XY star of seven spins with a mode that stretches one bond

With Pauli matrices X, Y, Z, and no cut-off on the quanta, whose energy is the unit,
H = h + a†a + gV(a + a†), g = 0.6,
h = 0.5(X₁ + X₂ + X₃ + X₄ + X₅ + X₆ + X₇) + 0.5(X₁X₂ + Y₁Y₂ + X₁X₃ + Y₁Y₃ + X₁X₄ + Y₁Y₄ + X₁X₅ + Y₁Y₅ + X₁X₆ + Y₁Y₆ + X₁X₇ + Y₁Y₇),
V = X₁X₂ + Y₁Y₂.
Enclose the lowest energy E.

Bounds are rounded outwards (lower ones down, upper ones up). Gaps come from the printed numbers.

h has the lowest level −5.823. With |A|² = A†A, dropping |a + gV|² leaves h − 0.36V² ≥ −6.752, where
V² = 2 − 2Z₁Z₂.
The bound ignores the commutators
C = [h, V] = i(Y₁Z₂ + Z₁Y₂) − i(Z₁X₂Y₃ − Z₁Y₂X₃ + Z₁X₂Y₄ − Z₁Y₂X₄ + Z₁X₂Y₅ − Z₁Y₂X₅ + Z₁X₂Y₆ − Z₁Y₂X₆ + Z₁X₂Y₇ − Z₁Y₂X₇),
D = [V, C] = −2(X₁ + X₂) − 2(X₁X₃ + Y₁Y₃ + X₁X₄ + Y₁Y₄ + X₁X₅ + Y₁Y₅ + X₁X₆ + Y₁Y₆ + X₁X₇ + Y₁Y₇),
C†C = 12 + 2(X₃ + X₄ + X₅ + X₆ + X₇) + 2(X₁X₂ − Z₂Z₃ − Z₂Z₄ − Z₂Z₅ − Z₂Z₆ − Z₂Z₇ + X₃X₄ + Y₃Y₄ + X₃X₅ + Y₃Y₅ + X₃X₆ + Y₃Y₆ + X₃X₇ + Y₃Y₇ + X₄X₅ + Y₄Y₅ + X₄X₆ + Y₄Y₆ + X₄X₇ + Y₄Y₇ + X₅X₆ + Y₅Y₆ + X₅X₇ + Y₅Y₇ + X₆X₇ + Y₆Y₇) + 2(X₁X₂X₃ + X₁Y₂Y₃ + X₁X₂X₄ + X₁Y₂Y₄ + X₁X₂X₅ + X₁Y₂Y₅ + X₁X₂X₆ + X₁Y₂Y₆ + X₁X₂X₇ + X₁Y₂Y₇).

Eigenstates have ⟨[H, Va]⟩ = ⟨(C − V)a − gV²⟩ = 0. Adding cg times this and its adjoint turns the square into |a + g(1 − c)V − gcC|², and leaves h − g²[(1 + c²)V² − c(1 − c)D + c²C†C]. Its lowest level, a lower bound on E for any c, is at least −6.653 at c = 0.03, −6.603 at 0.05, −6.536 at 0.1, −6.551 at 0.15 and −6.649 at 0.2 (near the best of eleven values tried, 80 ms in all). For c = 0.1 the operator is
h − 0.3636V² + 0.0324D − 0.0036C†C = −0.7704 + 0.4352(X₁ + X₂) + 0.4928(X₃ + X₄ + X₅ + X₆ + X₇) + 0.4928X₁X₂ + 0.5Y₁Y₂ + 0.7272Z₁Z₂ + 0.4352(X₁X₃ + Y₁Y₃ + X₁X₄ + Y₁Y₄ + X₁X₅ + Y₁Y₅ + X₁X₆ + Y₁Y₆ + X₁X₇ + Y₁Y₇) + 0.0072(Z₂Z₃ + Z₂Z₄ + Z₂Z₅ + Z₂Z₆ + Z₂Z₇ − X₃X₄ − Y₃Y₄ − X₃X₅ − Y₃Y₅ − X₃X₆ − Y₃Y₆ − X₃X₇ − Y₃Y₇ − X₄X₅ − Y₄Y₅ − X₄X₆ − Y₄Y₆ − X₄X₇ − Y₄Y₇ − X₅X₆ − Y₅Y₆ − X₅X₇ − Y₅Y₇ − X₆X₇ − Y₆Y₇) − 0.0072(X₁X₂X₃ + X₁Y₂Y₃ + X₁X₂X₄ + X₁Y₂Y₄ + X₁X₂X₅ + X₁Y₂Y₅ + X₁X₂X₆ + X₁Y₂Y₆ + X₁X₂X₇ + X₁Y₂Y₇).

The adiabatic bound works with the coordinate q = (a + a†)/2 instead. The zero-point energy of an oscillator of frequency κ gives a†a ≥ (1 − κ²)q² − (1 − κ)/2, and what is left can be minimized at each q. The lowest level of h + 1.2qV is concave in q, so it lies above its chords, and its slope is at most 2.4 in size. At q = −1.4, −1.2, …, 1.4 it is at least −5.875, −5.511, −5.168, −5.033, −5.163, −5.346, −5.569, −5.823, −6.104, −6.407, −6.731, −7.073, −7.43, −7.801, −8.184. With κ = 0.25 the worst piece is −5.645 − 1.785q + 0.9375q² − 0.375, at q ≈ 0.952, so E ≥ −6.870. A finer and wider grid gives −6.868 at κ = 0.25, and a coherent state at q = 0.9 gives E ≤ −6.438.

Ritz gives −6.226 with 1 quantum, −6.388 with 2, −6.4738 with 4 and −6.4816390 with 8. From below, E ≥ x if every 128×128 pivot Fₙ = h + n − x − (n + 1)g²VFₙ₊₁⁻¹V is positive, where a completed square shows Fₙ ≥ n/2 for large n. With that and Ritz at 20 quanta, E is in [−6.4816467, −6.4816466] (0.4 s). Relative to the shift from h's level (≈ 0.659) the gaps are 41% (square), 8.2% (commutator) and 59% (adiabatic).

uncertified means | h | V² | D | C†C
lowest level at c = 0 | −5.74 | 2.80 | 10.54 | 30.41
at c = 0.1 | −5.70 | 2.90 | 10.19 | 30.57
Ritz state, with ⟨a†a⟩ ≈ 0.77 | −5.63 | 2.95 | 9.83 | 31.08

As g varies, with the lower bounds on the left:
g | square | commutator (c) | adiabatic (κ) | E | coherent state
0.15 | −5.876 | −5.861 (0.15) | −6.004 (0.82) | [−5.856, −5.855] | −5.851
0.3 | −6.040 | −5.979 (0.15) | −6.222 (0.65) | [−5.960, −5.959] | −5.944
0.45 | −6.326 | −6.195 (0.1) | −6.496 (0.45) | [−6.157, −6.156] | −6.125
0.6 | −6.752 | −6.536 (0.1) | −6.868 (0.25) | [−6.482, −6.481] | −6.438
0.9 | −8.110 | −7.770 (0.1) | −8.147 (0.1) | [−7.709, −7.708] | −7.670
1.2 | −10.248 | −9.926 (0.05) | −10.332 (0.05) | [−9.864, −9.863] | −9.843